From density inequalities to an energy bound: Os⁷⁺

The osmium ion Os⁷⁺ has 69 electrons and a fixed nucleus, with H = Σᵢ(−½∇ᵢ² − 76/rᵢ) + W (continuum, nonrelativistic, atomic units), where W sums 1/rᵢⱼ over 2346 pairs. A state with density ρ has kinetic energy T ≥ K∫ρ^(5/3) with K = 2.235 (Lieb–Thirring, with Frank, Hundertmark, Jex and Nam's constant), and ⟨W⟩ ≥ D(ρ) − C∫ρ^(4/3) with C = 1.68 (Lieb–Oxford), where D is the Hartree energy. Use them to bound Os⁷⁺'s lowest energy E.

Bounds are rounded outwards (lower ones down, upper ones up). Gaps and percentages come from the printed numbers.

The Hartree–Fock determinant [Xe] 4f¹⁴ 5d ²D gives E ≤ −16279. It has T = 16280 against K∫ρ^(5/3) = 12074, and a repulsion 314 below its Hartree energy against the allowance C∫ρ^(4/3) = 686 (ρ spherically averaged). So Lieb–Thirring gives away 4206, or 26% of T, and Lieb–Oxford 372.

Without W, Lieb–Thirring gives E ≥ −1.471 × 76² × 69^(1/3) ≥ −34849, where the exact shells give −76²(2/2 + 8/8 + 18/18 + 32/32 + 9/50) ≥ −24144. To keep W, use D(ρ) ≥ ∫Vρ − D(σ), which drops D(ρ − σ) ≥ 0. Here σ is a sum of Gaussians of charges q and radii a, with the potential V = Σq erf(r/a)/r. Then E ≥ 69μ − D(σ) + ∫min[Kρ^(5/3) − Cρ^(4/3) − (76/r − V + μ)ρ], minimized over ρ at each point. With (q, a) = (1.6, 0.0099), (9.4, 0.048), (25.6, 0.16), (31.7, 0.47) and μ = −6, E ≥ −25052. That is still 908 below the bare shells.

Instead, apply Lieb–Thirring only to a share ε of T, just to tame the concave term, and keep the rest exact. As f(ρ) = εKρ^(5/3) − Cρ^(4/3) ≥ −C²ρ/(4εK), that costs about εT + 69C²/(4εK) = 16280ε + 21.8/ε, which suggests ε ≈ 0.037. The full bound is best at ε = 0.036, which leaves 69 electrons in h = −0.482∇² − 76/r + V − C²/(0.144K), a shift of about 8.77. Then (q, a) = (1.2, 0.011), (5.5, 0.045), (16.2, 0.13), (31.7, 0.38), (14.4, 0.9) gives D(σ) ≤ 6339.81 (the unrounded sum of self-energies near 52.2, 268, 805, 1055, 91.9 and cross terms near 161, 168, 113, 21.7, 731, 514, 99.2, 1443, 289, 527) and, per electron, the lower bounds 1s² −2554.80, 2s² −428.94, 2p⁶ −411.17, 3s² −107.04, 3p⁶ −98.95, 3d¹⁰ −83.97, 4s² −30.81, 4p⁶ −27.46, 4d¹⁰ −21.39, 5s² −14.31, 4f¹⁴ −13.47, 5p⁶ −13.29, 5d −11.71, so E ≥ −10830.91 − 6339.81 ≥ −17171.

A better line under f is a tangent to its convex envelope g, taken at the local value of σ: f(ρ) ≥ g(σ) + g′(σ)(ρ − σ). For ε = 0.052, g = f above ρ = (C/(2εK))³ = 378, where the determinant has about 18 electrons. Now h = −0.474∇² − 76/r + V + g′(σ), with (q, a) = (0.2, 0.0061), (1.2, 0.014), (5.3, 0.047), (16, 0.13), (31.4, 0.37), (14.8, 0.89). The tables give its terms at a few radii (adding V's parts as rounded), and then its filled levels beside the unscreened ones.

r | σ | V | g′(σ)
0.01 | 68100 | 20 + 83 + 125 + 139 + 96 + 19 = 482 | 232
0.03 | 8250 | 7 + 40 + 112 + 136 + 96 + 19 = 410 | 33.8
0.1 | 930 | 2 + 12 + 53 + 116 + 93 + 19 = 295 | −3.41
0.3 | 67.4 | 0.7 + 4.0 + 17.7 + 53.3 + 78.3 + 18.1 = 172.1 | −6.07
1 | 1.14 | 0.2 + 1.2 + 5.3 + 16.0 + 31.4 + 13.1 = 67.2 | −6.07
3 | under 0.001 | 0.07 + 0.40 + 1.77 + 5.33 + 10.47 + 4.93 = 22.97 | −6.07

subshell | electrons | −76²/(1.896n²) | determinant's orbital energy | level ≥
1s | 2 | −3046 | −2501 | −2449.30
2s | 2 | −762 | −422 | −417.04
2p | 6 | −762 | −405 | −401.87
3s | 2 | −338 | −102 | −103.41
3p | 6 | −338 | −94.2 | −96.19
3d | 10 | −338 | −79.2 | −82.65
4s | 2 | −190 | −25.1 | −28.15
4p | 6 | −190 | −21.6 | −25.01
4d | 10 | −190 | −15.2 | −19.19
5s | 2 | −122 | −6.76 | −11.75
4f | 14 | −190 | −6.68 | −11.28
5p | 6 | −122 | −5.51 | −10.76
5d | 1 | −122 | −3.75 | −9.17

With D(σ) ≤ 6353.60 (the unrounded sum of self-energies near 2.62, 41.0, 238, 786, 1063, 98.2 and cross terms near 17.7, 25.2, 27.7, 19.1, 3.75, 146, 166, 115, 22.5, 692, 503, 99.3, 1446, 297, 544) and ∫[σg′(σ) − g(σ)] ≤ 238.43, E ≥ −10407.77 − 6353.60 − 238.43 ≥ −17000. Other shares, with σ refitted, give:

ε | constant shift: E ≥ | tangent: E ≥ | gain
0.01 | −18309 | −18308 | 1
0.03 | −17189 | −17107 | 82
0.1 | −17962 | −17129 | 833
0.2 | −20071 | −17583 | 2488

Evaluating each step in the determinant splits the gap (uncertified):

step | constant, ε = 0.036 | tangent, ε = 0.052
Lieb–Oxford | 372 | 372
Lieb–Thirring on εT | 151 | 219
replacing f by a line | 353 | 120
D(ρ − σ) | 1 | 1
the rest (orbital relaxation, mesh and rounding) | 15 | 9

The pointwise, constant and tangent bounds miss the determinant by 54%, 5.5% and 4.4% of its energy. In the last, Lieb–Oxford causes 52% of the gap. The bound −17000 closes 91% of the bare shells' gap. Onsager's smearing, which needs no share of T, gives the best bound, E ≥ −16582. The pointwise, constant and tangent bounds took 0.7, 1 and 7 seconds, but the constant one started from the σ of Onsager's bound, which took 8.